Three different atoms in a one-dimensional trap

Atoms A, B and C of masses 4, 4 and 1 move on a continuous line, each in a harmonic trap with ħ = ω = 1. Pairs repel by gδ(x − x′), with g(AB) = 2, g(AC) = 5 and g(BC) = 1. E is the lowest level of odd parity of the internal motion, without the centre of mass's ½.

Bounds are rounded outwards (lower ones down, upper ones up). Gaps come from the printed numbers.

In mass-scaled coordinates this is a plane oscillator, where a pair of reduced mass μ makes a δ line of strength γ = g√μ: 2√2 = 2.8284 for AB, 5√(4/5) = 4.4721 for AC and 1√(4/5) = 0.89443 for BC. Each ordering fills a wedge of angle φ, with cos²φ = 2 × (4/5)/4² = 1/10 (71.57°) for BAC, cos²φ = 2 × (4/5)/4² = 1/10 (71.57°) for ABC and cos²φ = (4/5) × (4/5)/1² = 16/25 (36.87°) for ACB. Free levels are 2, 2, 4, 4, 4, 4, 6, 6, …, and hard cores on all three pairs give 1 + 180°/71.57° in BAC, so 2 ≤ E ≤ 3.516.

In the free states with (1, 0) and (0, 1) quanta along and across AB, √π V = 2.8284 × [[1, 0], [0, 0]] + 4.4721 × [[1/10, 3/10], [3/10, 9/10]] + 0.89443 × [[1/10, −3/10], [−3/10, 9/10]] ≈ [[3.365, 1.073], [1.073, 4.830]], with eigenvalues 2.798 and 5.397, so first order estimates 2 + 2.798/√π = 3.579, beyond even the hard-core value.

Weinstein weakens each line by letting it act on only n Hermite modes. With G their free resolvent, each negative eigenvalue of 1/γ + G(ε) is a level lifted above ε. Take ε = 2.77 and the mode x exp(−x²/2), which leaves 1.27 for the motion across. On one line G = Γ(−0.385)/2Γ(0.115) = −0.2300. Between lines whose directions differ by θ, √π G = Σⱼ C(2j, j) 4⁻ʲ cos²ʲ⁻¹θ (cos²θ − 2j sin²θ)/(2j + 2 − ε):
AB and AC, θ = 71.57°: √(1/10) × [−1/0.77 − (17/20)/1.23 − (21/160)/3.23 − (53/3200)/5.23 − 0.00194/7.23 + …], so the whole series gives G = −0.3629
AB and BC, θ = 71.57°: √(1/10) × [−1/0.77 − (17/20)/1.23 − (21/160)/3.23 − (53/3200)/5.23 − 0.00194/7.23 + …], so G = −0.3629
AC and BC, θ = 180° − 36.87°: −√(16/25) × [−1/0.77 − (1/25)/1.23 − (24/125)/3.23 − (608/3125)/5.23 − 0.161/7.23 + …], so G = 0.6696.
On AB, AC and BC, 1/γ + G = [[0.3536 − 0.2300, −0.3629, −0.3629], [−0.3629, 0.2236 − 0.2300, 0.6696], [−0.3629, 0.6696, 1.1180 − 0.2300]], with eigenvalues −0.420, −0.0069 and 1.43. Of two free levels under 2.77, none can stay, so E ≥ 2.77. At 2.82, [[0.180, −0.354, −0.354], [−0.354, 0.050, 0.635], [−0.354, 0.635, 0.944]] lifts one of two, too few.

Rayleigh–Ritz with polynomials in each wedge's polar coordinates gives upper bounds. Gaps are relative to the shift from 2, about 0.782.
n | trial functions | lower | upper | gap | time
1 | 6 | 2.77 | 2.95 | 23% | 0.12 s
2 | 18 | 2.7815 | 2.7844 | 0.37% | 0.13 s
4 | 60 | 2.78233 | 2.78249 | 0.020% | 0.16 s
8 | 126 | 2.782455 | 2.782482 | 0.0035% | 0.24 s
16 | 270 | 2.7824761 | 2.7824807 | 0.00059% | 0.48 s
32 | 432 | 2.78247982 | 2.78248068 | 0.00011% | 1.3 s
So 2.78247982 ≤ E ≤ 2.78248068. Eight modes give 2.098 without AB (whose trial ⟨V⟩ is 0.202), 2.286 without AC (whose trial ⟨V⟩ is 0.004) and 2.460 without BC (whose trial ⟨V⟩ is 0.184).

The same methods enclose the other low levels of this symmetry.
level | free | bounds (lower at n = 8) | all cores hard
second | 2 | [3.143439, 3.143479] | 1 + 180°/71.57° ≈ 3.515 in ABC
third | 4 | [4.433665, 4.433673] | 3 + 180°/71.57° ≈ 5.515 in BAC
fourth | 4 | [4.712305, 4.712383] | 3 + 180°/71.57° ≈ 5.515 in ABC
fifth | 4 | [5.08686, 5.08702] | 1 + 180°/36.87° ≈ 5.882 in ACB
sixth | 4 | [5.266805, 5.266807] | 1 + 360°/71.57° ≈ 6.030 in BAC

Scaling all couplings:
g(AB), g(AC), g(BC) | lower at n = 16 | upper
0.2, 0.5, 0.1 | 2.1434281 | 2.1434282
1, 2.5, 0.5 | 2.5228264 | 2.5228280
4, 10, 2 | 3.0424979 | 3.0425066
20, 50, 10 | 3.399254 | 3.399268